Casimir bounds for a Heisenberg magnet in a field on a tree of six sites

Site i has spin sᵢ and spin vector Sᵢ (ħ = 1). Enclose the lowest eigenvalue E₀ of
  (a) H = S₁·S₂ + S₂·S₃ + S₂·S₄ + S₄·S₅ + S₄·S₆ − Σᵢ Sᵢᶻ, with all spins 1
  (b) H = S₁·S₂ + S₂·S₃ + S₂·S₄ + S₄·S₅ + S₄·S₆ − (3/2)Σᵢ Sᵢᶻ, with all spins 1/2
  (c) H = S₁·S₂ + S₂·S₃ + S₂·S₄ + S₄·S₅ + S₄·S₆ − Σᵢ Sᵢᶻ, with all spins 1/2

Bounds are rounded outwards (lower ones down, upper ones up). Percentages come from the rounded numbers as printed.

(a) Giving each term its own lowest eigenvalue, E₀ ≥ −16. Larger blocks can do better, and the addition of angular momenta solves some of them.

If the spins of two groups of sites add up to p ≥ q, the scalar product of their spin vectors is at least −q(p + 1). Two groups of sites whose spins add up to p and q have, at total spin S, a scalar product of at least [S(S+1) − p(p+1) − q(q+1)]/2. When a block's field μ equals one of its allowed values of S, S(S+1)/2 − μS is least there. Allowing single bonds to take shares of the field, write H as the sum of the left sides in
  −S₃ᶻ ≥ −1
  −S₆ᶻ ≥ −1
  S₁·S₂ − (S₁ + S₂)ᶻ ≥ (2 − 2·2)/2 − 1 = −2
  S₂·S₃ ≥ −1·2 = −2
  S₂·S₄ ≥ −2
  S₄·S₅ − (S₄ + S₅)ᶻ ≥ −2
  S₄·S₆ ≥ −2
So E₀ ≥ −12.

Allowing stars (a site with some of its neighbours), write H as the sum of the left sides in
  (1/2)[S₂·(S₁ + S₃) − 2(S₁ + S₂ + S₃)ᶻ] ≥ (1/2)[(6 − 2 − 6)/2 − 4] = −5/2
  (1/2)S₂·(S₁ + S₃ + S₄) ≥ −(1/2)·1·4 = −2
  (1/2)[S₄·(S₅ + S₆) − 2(S₄ + S₅ + S₆)ᶻ] ≥ −5/2
  (1/2)S₄·(S₂ + S₅ + S₆) ≥ −2
The shared terms add up: 1/2 + 1/2 = 1 for S₁·S₂, S₂·S₃, S₂·S₄, S₄·S₅, S₄·S₆; −(1/2)·2 = −1 for S₂ᶻ, S₁ᶻ, S₃ᶻ, S₄ᶻ, S₅ᶻ, S₆ᶻ. So E₀ ≥ −9.

For an upper bound, take the state with
  S₁ + S₃ (spin 2) and S₂ coupled to spin 1 up, with scalar product −3 and ⟨S₁ᶻ⟩ = ⟨S₃ᶻ⟩ = 3/4, ⟨S₂ᶻ⟩ = −1/2
  S₅ + S₆ (spin 2) and S₄ coupled to spin 1 up, with scalar product −3 and ⟨S₄ᶻ⟩ = −1/2, ⟨S₅ᶻ⟩ = ⟨S₆ᶻ⟩ = 3/4
In a group of sites at its largest spin p, Sᵢ acts as sᵢ/p times the group's spin, and an inner bond gives sᵢsⱼ. The moments follow from a rule: if spins p and q are coupled to total spin S with Sᶻ = S, the first has the mean z component [S(S+1) + p(p+1) − q(q+1)]/(2S + 2). A bond between separate factors of the state gives ⟨Sᵢᶻ⟩⟨Sⱼᶻ⟩. This gives ⟨H⟩ = −3/2 − 3/2 + (−1/2)·(−1/2) − 3/2 − 3/2 − 2 = −31/4 = −7.75.

Hence −9 ≤ E₀ ≤ −7.75, a gap of 16% of the trial energy's depth below the spectrum's mean (at 0). Numerically (uncertified) E₀ ≈ −8.3008, so the lower bound has 56% of the slack.

(b) Term by term, E₀ ≥ −33/4.

Allowing single bonds to take shares of the field, write H as the sum of the left sides in
  −S₁ᶻ ≥ −1/2
  (1/2)(−S₃ᶻ) ≥ −1/4
  −S₅ᶻ ≥ −1/2
  (1/2)(−S₆ᶻ) ≥ −1/4
  (1/2)S₁·S₂ ≥ −(1/2)·(1/2)·(3/2) = −3/8
  (1/2)[S₁·S₂ − (S₁ + S₂)ᶻ] ≥ (1/2)[(2 − 2·(3/4))/2 − 1] = −3/8
  S₂·S₃ − (S₂ + S₃)ᶻ ≥ (2 − 2·(3/4))/2 − 1 = −3/4
  S₂·S₄ ≥ −(1/2)·(3/2) = −3/4
  (1/2)S₄·S₅ ≥ −3/8
  (1/2)[S₄·S₅ − (S₄ + S₅)ᶻ] ≥ −3/8
  S₄·S₆ − (S₄ + S₆)ᶻ ≥ −3/4
Here −1 − 1/2 = −3/2 for S₁ᶻ, S₅ᶻ; −1/2 − 1 = −3/2 for S₃ᶻ, S₆ᶻ, S₂ᶻ, S₄ᶻ; 1/2 + 1/2 = 1 for S₁·S₂, S₄·S₅. So E₀ ≥ −21/4 = −5.25.

Allowing stars, write H as the sum of the left sides in
  S₂·S₄ ≥ −3/4
  S₂·(S₁ + S₃) − (3/2)(S₁ + S₂ + S₃)ᶻ ≥ (15/4 − 3/4 − 2)/2 − 9/4 = −7/4
  S₄·(S₅ + S₆) − (3/2)(S₄ + S₅ + S₆)ᶻ ≥ −7/4
Here −1·(3/2) = −3/2 for S₂ᶻ, S₁ᶻ, S₃ᶻ, S₄ᶻ, S₅ᶻ, S₆ᶻ. So E₀ ≥ −17/4 = −4.25.

For an upper bound, take the state with
  S₂ + S₅ + S₆ (spin 3/2) and S₄ coupled to spin 1 up, with scalar product −5/4 and ⟨S₂ᶻ⟩ = ⟨S₅ᶻ⟩ = ⟨S₆ᶻ⟩ = 5/12, ⟨S₄ᶻ⟩ = −1/4
  S₁ᶻ = S₃ᶻ = 1/2
This gives ⟨H⟩ = (1/2)·(5/12) + (5/12)·(1/2) − 5/12 − 5/12 − 5/12 − (3/2)·2 = −23/6 ≤ −3.8333.

Hence −4.25 ≤ E₀ ≤ −3.8333, a gap of 11% of the trial energy's depth below the spectrum's mean (at 0). Numerically E₀ ≈ −4.0308, so the lower bound has 53% of the slack.

(c) Term by term, E₀ ≥ −27/4.

Allowing single bonds to take shares of the field, write H as the sum of the left sides in
  −S₁ᶻ ≥ −1/2
  −S₅ᶻ ≥ −1/2
  S₁·S₂ ≥ −3/4
  S₂·S₃ − (S₂ + S₃)ᶻ ≥ −3/4
  S₂·S₄ ≥ −3/4
  S₄·S₅ ≥ −3/4
  S₄·S₆ − (S₄ + S₆)ᶻ ≥ −3/4
So E₀ ≥ −19/4 = −4.75.

Allowing stars, write H as the sum of the left sides in
  (1/3)S₂·S₄ ≥ −(1/3)·(1/2)·(3/2) = −1/4
  (2/3)[S₂·(S₁ + S₃) − (3/2)(S₁ + S₂ + S₃)ᶻ] ≥ (2/3)[(15/4 − 3/4 − 2)/2 − 9/4] = −7/6
  (1/3)S₂·(S₁ + S₃ + S₄) ≥ −(1/3)·(1/2)·(5/2) = −5/12
  (2/3)[S₄·(S₅ + S₆) − (3/2)(S₄ + S₅ + S₆)ᶻ] ≥ −7/6
  (1/3)S₄·(S₂ + S₅ + S₆) ≥ −5/12
Here 1/3 + 1/3 + 1/3 = 1 for S₂·S₄; 2/3 + 1/3 = 1 for S₁·S₂, S₂·S₃, S₄·S₅, S₄·S₆; −(2/3)·(3/2) = −1 for S₂ᶻ, S₁ᶻ, S₃ᶻ, S₄ᶻ, S₅ᶻ, S₆ᶻ. So E₀ ≥ −41/12 ≥ −3.4167.

For an upper bound, take the state with
  S₁ + S₃ (spin 1) and S₂ coupled to spin 1/2 up, with scalar product −1 and ⟨S₁ᶻ⟩ = ⟨S₃ᶻ⟩ = 1/3, ⟨S₂ᶻ⟩ = −1/6
  S₅ + S₆ (spin 1) and S₄ coupled to spin 1/2 up, with scalar product −1 and ⟨S₄ᶻ⟩ = −1/6, ⟨S₅ᶻ⟩ = ⟨S₆ᶻ⟩ = 1/3
This gives ⟨H⟩ = −1/2 − 1/2 + (−1/6)·(−1/6) − 1/2 − 1/2 − 1 = −107/36 ≤ −2.9722.

Hence −3.4167 ≤ E₀ ≤ −2.9722, a gap of 15% of the trial energy's depth below the spectrum's mean (at 0). Numerically E₀ ≈ −3.0631, so the lower bound has 80% of the slack.